Randomly frozen atoms in a harmonic square lattice: the zero-point energy

Atoms of mass 1 (A) and 3 (B) on an infinite square lattice with A and B atoms in a chessboard pattern move in two dimensions. A spring along the unit vector d costs ½K(d·(x_i − x_j))², with K = 2 to first neighbours (2 springs per atom) and K = 1 to second neighbours (2 springs per atom). Independently, with probability 1/5, each A atom is frozen in place.
Bound the quantum ground-state energy per atom, e, with ħ = 1.

Bounds and ranges are rounded outwards (lower ends down, upper ends up). Gaps come from the printed bounds.

Let ξ = 1 or 0 be the factor on an A atom's inverse mass, so that ξ_k = ⟨ξᵏ⟩ = 0.8 for every k ≥ 1. With D the force-constant matrix in mass-weighted coordinates, e = ½ tr √D per atom. This is 1.848 to 1.850 if every ξ = 1. It is jointly concave in the ξ's and, as a trace norm, jointly convex in their square roots. By Jensen's inequality, the uniform crystal with ξ = 0.8 gives e ≤ 1.724, and that with ξ = 0.64 = ⟨√ξ⟩² gives e ≥ 1.611.

At most μ₀ = 1.8 modes per atom can have ω > 0. The moments μ_k = tr Dᵏ per atom are sums over closed walks on the atoms. Staying has the matrix weight Σ K ddᵀ/m, and stepping along a spring −K ddᵀ/m. Using one A atom j times brings a factor ξ_j:
μ₁ = 2 + 6ξ₁ = 6.8
μ₂ = 38/9 + (16/3)ξ₁ + 36ξ₂ + 2ξ₁² = 8678/225
μ₃ = 28/3 + 16ξ₁ + 48ξ₂ + 216ξ₃ + 36ξ₁ξ₂ = 19228/75
μ₄ = 578/27 + (1216/27)ξ₁ + (1280/9)ξ₂ + (112/9)ξ₁² + 384ξ₃ + (64/3)ξ₁ξ₂ + 1296ξ₄ + 288ξ₁ξ₃ + 146ξ₂² + 4ξ₁²ξ₂ = 6131162/3375

Now 2e sums ω over the modes, and μ_k sums ω²ᵏ. By Hölder's inequality, e ≤ ½√(μ₀μ₁) ≤ 1.7493 and e ≥ ½√(μ₁³/μ₂) ≥ 1.4276. Polynomials that are nonnegative for ω ≥ 0 and have no odd power beyond ω, summed over the modes, do better:
(ω − 1.5)²(ω − 2.5)²(ω² + 8ω + 19.75) = ω⁶ − 20.75ω⁴ + 238.1875ω² − 480ω + 277.734375 ≥ 0, so 960e ≤ 277.734375μ₀ + 238.1875μ₁ − 20.75μ₂ + μ₃, or e ≤ 1.6414.
ω(ω − 2)²(ω − 2.5)²(404ω³ + 3636ω² + 11821ω + 14580) = 404ω⁸ − 8682ω⁶ + 72845.25ω⁴ − 360575ω² + 364500ω ≥ 0, so 729000e ≥ 360575μ₁ − 72845.25μ₂ + 8682μ₃ − 404μ₄, or e ≥ 1.5559.

Such polynomials with n double roots need the moments up to μ_2n, and the best roots are Gauss nodes. The moments are exact, from an expansion in the fluctuations of ξ with the listed number of terms.
n | μ_2n/μ_(2n−1) | terms | e ≥ | e ≤ | gap/upper bound | seconds from n − 1 to n
2 | 7.09 | 1026 | 1.578 | 1.637 | 3.6% | 0.006
3 | 7.48 | 5210 | 1.6103 | 1.6287 | 1.1% | 0.02
4 | 7.71 | 23680 | 1.6171 | 1.6259 | 0.54% | 0.06
5 | 7.86 | 100164 | 1.6214 | 1.6251 | 0.23% | 0.3
6 | 7.97 | 418256 | 1.62262 | 1.62474 | 0.13% | 2
7 | 8.06 | 1694768 | 1.62356 | 1.62458 | 0.063% | 8
In all, 1.62356 ≤ e ≤ 1.62458.

At other probabilities, with n = 6:
probability | μ₁ | μ₂ | e ≥ | e ≤
0.1 | 7.4 | 19369/450 | 1.7346 | 1.7379
0.25 | 6.5 | 2617/72 | 1.56623 | 1.56795
0.5 | 5 | 457/18 | 1.28148 | 1.28202
0.75 | 3.5 | 1057/72 | 0.993143 | 0.993236
0.9 | 2.6 | 3769/450 | 0.818783 | 0.818799